Bounds on BeH₆⁸⁺ (centred octahedron, R = 1 bohr) carried over from other molecules

Two electrons move in the continuum around fixed nuclei: H(1) and H(2) are the poles of a regular octahedron and H(3), H(4), H(5) and H(6) go round its equator, all at a distance R from Be at its centre, where R = 1. In atomic units Ĥ = h₁ + h₂ + 1/r₁₂, with h = −∇²/2 − 4/r_Be − 1/r_H(1) − 1/r_H(2) − 1/r_H(3) − 1/r_H(4) − 1/r_H(5) − 1/r_H(6). Energies omit the nuclear repulsion, 6·4/1 + 12·1/1.4142 + 3·1/2 ≈ 33.985. The point group is Oh, with Be at (0, 0, 0) and H(1) at (0, 1.00, 0) and the others placed by symmetry. How well do certified results for other charges and sizes bound the energy E of its lowest singlet and triplet, with no new integral?

Bounds are rounded outwards (lower ones down, upper ones up), with L/κ and its weighted sum rounded down and the cost of missing charge up. Percentages come from the printed numbers.

Let another molecule have the certified lower bound L, and fit on some of these centres when enlarged κ times. Scaling gives κT − ΣZ/r + 1/r₁₂ ≥ L/κ with its charges Z, where T is the kinetic energy. Averaging over equivalent placings shares those charges out. From a library of solved molecules of comparable charge and size, a linear program picks some, with weights w that use no more repulsion than Ĥ has (Σw ≤ 1), and leave a share t = 1 − Σwκ ≥ 0 of T. If charges totalling z are missing once w is rounded down, they and tT are bounded like a hydrogenic atom, which costs z²/t for singlets and 5z²/(8t) for triplets. Then E is at least Σ wL/κ less that cost. Each row names a molecule, its charges and the centres that it is put on, and κ is the first two centres' distance here over that in the molecule (rounded up if irrational).

singlets of diatomics | L | κ | Z at Be | Z at H(1) | L/κ | w
B₂⁸⁺ (5, 5) on Be, H(1) | −34.558 | 1/1 = 1 | 5 | 5/6 | −34.558 | 0.8
B₂⁸⁺ (5, 5) on H(1), H(2) | −29.508 | 2/2 = 1 | 0 | 5/3 | −29.508 | 0.2
weighted sum |  | 1 | 4 | 1 | −33.5480 | 1

No charge is missing, so E ≥ −33.5480.

singlets of up to four centres | L | κ | Z at Be | Z at H(1) | L/κ | w
B₃¹³⁺ (5, 5, 5) on H(1), Be, H(2) | −42.865 | 1/1 = 1 | 5 | 5/3 | −42.865 | 0.19
NeC¹⁴⁺ (10, 6) on Be, H(1) | −125.086 | 1/0.4 = 2.5 | 10 | 1 | −50.035 | 0.048
LiHe₂H⁶⁺ (3, 2, 2, 1) on Be, H(1), H(2), H(3) | −15.395 | 1/1.25 = 0.8 | 3 | 5/6 | −19.244 | 0.761
weighted sum |  | 0.9188 | 3.713 | 5993/6000 | −25.1908 | 0.999

With z = 0.287 + 6·7/6000 and t = 0.0812, E ≥ −25.1908 − 1.0645 = −26.2553.

singlets of up to seven centres | L | κ | Z at Be | Z at H(1) | L/κ | w
LiH₆⁷⁺ (3, 1, 1, 1, 1, 1, 1) on Be, H(1), H(2), H(3), H(4), H(5), H(6) | −15.275 | 1/1.5 = 2/3 | 3 | 1 | −22.913 | 0.851
LiH₆⁷⁺ (3, 1, 1, 1, 1, 1, 1) on Be, H(1), H(2), H(3), H(4), H(5), H(6) | −19.135 | 1/1 = 1 | 3 | 1 | −19.135 | 0.148
weighted sum |  | 1073/1500 | 2.997 | 0.999 | −22.3310 | 0.999

With z = 1.003 + 6·0.001 and t = 427/1500, E ≥ −22.3310 − 3.5764 = −25.9074. From above, the library's best singlet trial function for this shape, that of LiH₆⁷⁺ (3, 1, 1, 1, 1, 1, 1) on Be, H(1), H(2), H(3), H(4), H(5), H(6), with κ = 2/3, has T ≤ 7.351, 1/r₁₂ ≤ 1.580 and Σ1/r ≥ 5.399 at Be and 1.334 at H(1)/H(2)/H(3)/H(4)/H(5)/H(6), so E ≤ 7.351/(2/3)² + (1.580 − 4·5.399 − 6·1.334)/(2/3) ≤ −25.490.

triplets of diatomics | L | κ | Z at Be | Z at H(1) | L/κ | w
B₂⁸⁺ (5, 5) on Be, H(1) | −34.001 | 1/1 = 1 | 5 | 5/6 | −34.001 | 0.8
B₂⁸⁺ (5, 5) on H(1), H(2) | −29.508 | 2/2 = 1 | 0 | 5/3 | −29.508 | 0.2
weighted sum |  | 1 | 4 | 1 | −33.1024 | 1

No charge is missing, so E ≥ −33.1024.

triplets of up to five centres | L | κ | Z at Be | Z at H(1) | L/κ | w
He₅⁸⁺ (2, 2, 2, 2, 2) on Be, H(1), H(3), H(2), H(5) | −14.484 | 1/1.25 = 0.8 | 2 | 4/3 | −18.105 | 0.5
LiH₄⁵⁺ (3, 1, 1, 1, 1) on Be, H(1), H(3), H(2), H(5) | −10.202 | 1/1.5 = 2/3 | 3 | 2/3 | −15.303 | 0.366
BeH₄⁶⁺ (4, 1, 1, 1, 1) on Be, H(1), H(3), H(2), H(5) | −14.522 | 1/1.5 = 2/3 | 4 | 2/3 | −21.783 | 0.133
weighted sum |  | 1099/1500 | 2.63 | 1499/1500 | −17.5506 | 0.999

With z = 1.37 + 6·1/1500 and t = 401/1500, E ≥ −17.5506 − 4.4137 = −21.9643.

triplets of up to seven centres | L | κ | Z at Be | Z at H(1) | L/κ | w
LiH₆⁷⁺ (3, 1, 1, 1, 1, 1, 1) on Be, H(1), H(2), H(3), H(4), H(5), H(6) | −12.593 | 1/1.5 = 2/3 | 3 | 1 | −18.890 | 0.751
LiH₆⁷⁺ (3, 1, 1, 1, 1, 1, 1) on Be, H(1), H(2), H(3), H(4), H(5), H(6) | −15.676 | 1/1 = 1 | 3 | 1 | −15.676 | 0.248
weighted sum |  | 1123/1500 | 2.997 | 0.999 | −18.0741 | 0.999

With z = 1.003 + 6·0.001 and t = 377/1500, E ≥ −18.0741 − 2.5318 = −20.6059. From above, the library's best triplet trial function for this shape, that of LiH₆⁷⁺ (3, 1, 1, 1, 1, 1, 1) on Be, H(1), H(2), H(3), H(4), H(5), H(6), with κ = 2/3, has T ≤ 5.974, 1/r₁₂ ≤ 0.756 and Σ1/r ≥ 3.806 at Be and 1.316 at H(1)/H(2)/H(3)/H(4)/H(5)/H(6), so E ≤ 5.974/(2/3)² + (0.756 − 4·3.806 − 6·1.316)/(2/3) ≤ −20.104.

Solving this system directly shows the losses. In brackets is each bound's distance from the direct upper bound, relative to the ionization energy (the ion's ground energy, from a separate trial function, less this level's upper bound: −13.995 + 25.628 = 11.633 for ¹A₁g, −13.995 + 20.292 = 6.297 for ³T₁u):

spin | direct enclosure | direct, without electron repulsion | carried lower bounds | carried upper bound
singlet | [−25.63018, −25.62834] | −27.992 (20%) | −33.5480 (68%), −26.2553 (5.4%), −25.9074 (2.4%) | −25.490 (1.2%)
triplet | [−20.29319, −20.29200] | −21.381 (17%) | −33.1024 (203%), −21.9643 (27%), −20.6059 (5.0%) | −20.104 (3.0%)

The carried bounds alone put the triplet at least 4.8841 above the singlet.